Certified correlations of the spin-½ Heisenberg three-leg ladder

Each cell n ∈ ℤ has spins aₙ, bₙ and cₙ of length ½ (ħ = 1), and

H = Σₙ [aₙ·aₙ₊₁ + bₙ·bₙ₊₁ + cₙ·cₙ₊₁ + 0.25 (aₙ·bₙ + bₙ·cₙ)].

Bound the mean of O = bₙ·aₙ₊₁, averaged over n, in every ground state, and then other correlations.

Bounds, including those on probabilities, are rounded outwards (lower ones down, upper ones up). Widths and probabilities come from the printed bounds.

The spectrum of O runs from −0.75 to 0.25. A matrix-product state of bond dimension χ = 48 has energy at most U = −1.3764 per cell. A ground state of H is a trial state for H + tΣₙO, so if that operator's energy is at least L(t), then t⟨O⟩ ≥ L(t) − U.

For t = 2, that operator is the sum of the translates of

K = a₁·a₂ + b₁·b₂ + c₁·c₂ + 0.125 a₁·b₁ + 0.125 a₂·b₂ + 0.25 b₁·c₁ + 2 b₁·a₂.

The sectors of K begin at −2.6923 for total spin 0, −2.347 for 1, −1.345 for 2 and 1.375 for 3. So ⟨O⟩ ≥ (−2.693 + 1.3764)/2 ≥ −0.659.

Averaged over translations, any state's density matrix on the consecutive sites a₁, b₁, c₁, a₂, b₂, c₂, a₃, b₃, c₃, a₄, b₄ (written a₁…b₄) has equal marginals on its first and last eight spins. Minimizing the energy over all such matrices, at round values of t picked with hindsight from the optimization below, gives:

t | L(t) | ⟨O⟩
−50 | −13.858 | ≤ 0.250
−20 | −6.363 | ≤ 0.250
−10 | −3.871 | ≤ 0.250
0.5 | −1.530 | ≥ −0.308
1 | −1.662 | ≥ −0.286
2 | −2.196 | ≥ −0.410

With t optimized for each side, and shown rounded, the interval closes as follows. Each row rests on separate certificates, which are not printed. At infinite t, H drops out, which leaves a bound on O alone, such as an end of its spectrum. Widths are fractions of the operator's spectral range.

best cluster tried of each length, by L(0) | L(0) | best t (lower, upper) | ⟨O⟩ | width | time
a₁…c₂ | −2.263 | 2.93, −∞ | −0.632 to 0.25 | 88% | 0.4 s
a₁…a₃ | −2.013 | 1.818, −∞ | −0.548 to 0.25 | 80% | 0.1 s
c₁…a₄ | −1.764 | 1.46, −∞ | −0.396 to 0.25 | 65% | 0.1 s
b₁…a₄ | −1.528 | 0.68, −16 | −0.297 to 0.25 | 55% | 0.3 s
b₁…b₄ | −1.524 | 0.76, −14 | −0.271 to 0.25 | 52% | 0.7 s
a₁…b₄ | −1.524 | 0.76, −14 | −0.271 to 0.25 | 52% | 3 s

Without any U, a₁…b₄ allows −0.75 to 0.25; with U = −0.87499 (χ = 1), −0.659 to 0.25; with U = −1.025 (χ = 2), −0.581 to 0.25; with U = −1.247 (χ = 4), −0.414 to 0.25; with U = −1.349 (χ = 8), −0.306 to 0.25.

The same method bounds other means. The last two columns, from the density matrix that gives L(0) and from the trial state, are uncertified.

operator | spectral range | proved on a₁…b₄ | width | at L(0) | trial state
aₙ·aₙ₊₁ | 1 | −0.501 to −0.342 | 16% | −0.494 | −0.434
bₙ·bₙ₊₁ | 1 | −0.501 to −0.332 | 17% | −0.487 | −0.425
aₙ·bₙ | 1 | −0.448 to 0.200 | 65% | −0.099 | −0.168
cₙ·aₙ₊₁ | 1 | −0.362 to 0.227 | 59% | −0.022 | −0.088
aₙ·cₙ | 1 | −0.329 to 0.240 | 57% | 0.022 | 0.088
bₙ·aₙ₊₁ | 1 | −0.271 to 0.25 | 52% | 0.084 | 0.136
cₙ·aₙ₊₂ | 1 | −0.330 to 0.246 | 58% | 0.021 | 0.084
aₙ·cₙ₊₁ | 1 | −0.362 to 0.236 | 60% | −0.022 | −0.089
bₙ·aₙ₊₂ | 1 | −0.398 to 0.211 | 61% | −0.081 | −0.124

These averages over n have consequences. The spins aₙ and aₙ₊₁ are entangled for at least some n, as −0.342 < −0.25, the limit for separable states, and form a singlet with mean probability 59.2 to 75.1%. The spins bₙ and bₙ₊₁ are entangled for at least some n, as −0.332 < −0.25, and form a singlet with mean probability 58.2 to 75.1%. The signs of ⟨aₙ·bₙ⟩, ⟨cₙ·aₙ₊₁⟩, ⟨aₙ·cₙ⟩, ⟨bₙ·aₙ₊₁⟩, ⟨cₙ·aₙ₊₂⟩, ⟨aₙ·cₙ₊₁⟩ and ⟨bₙ·aₙ₊₂⟩ stay open.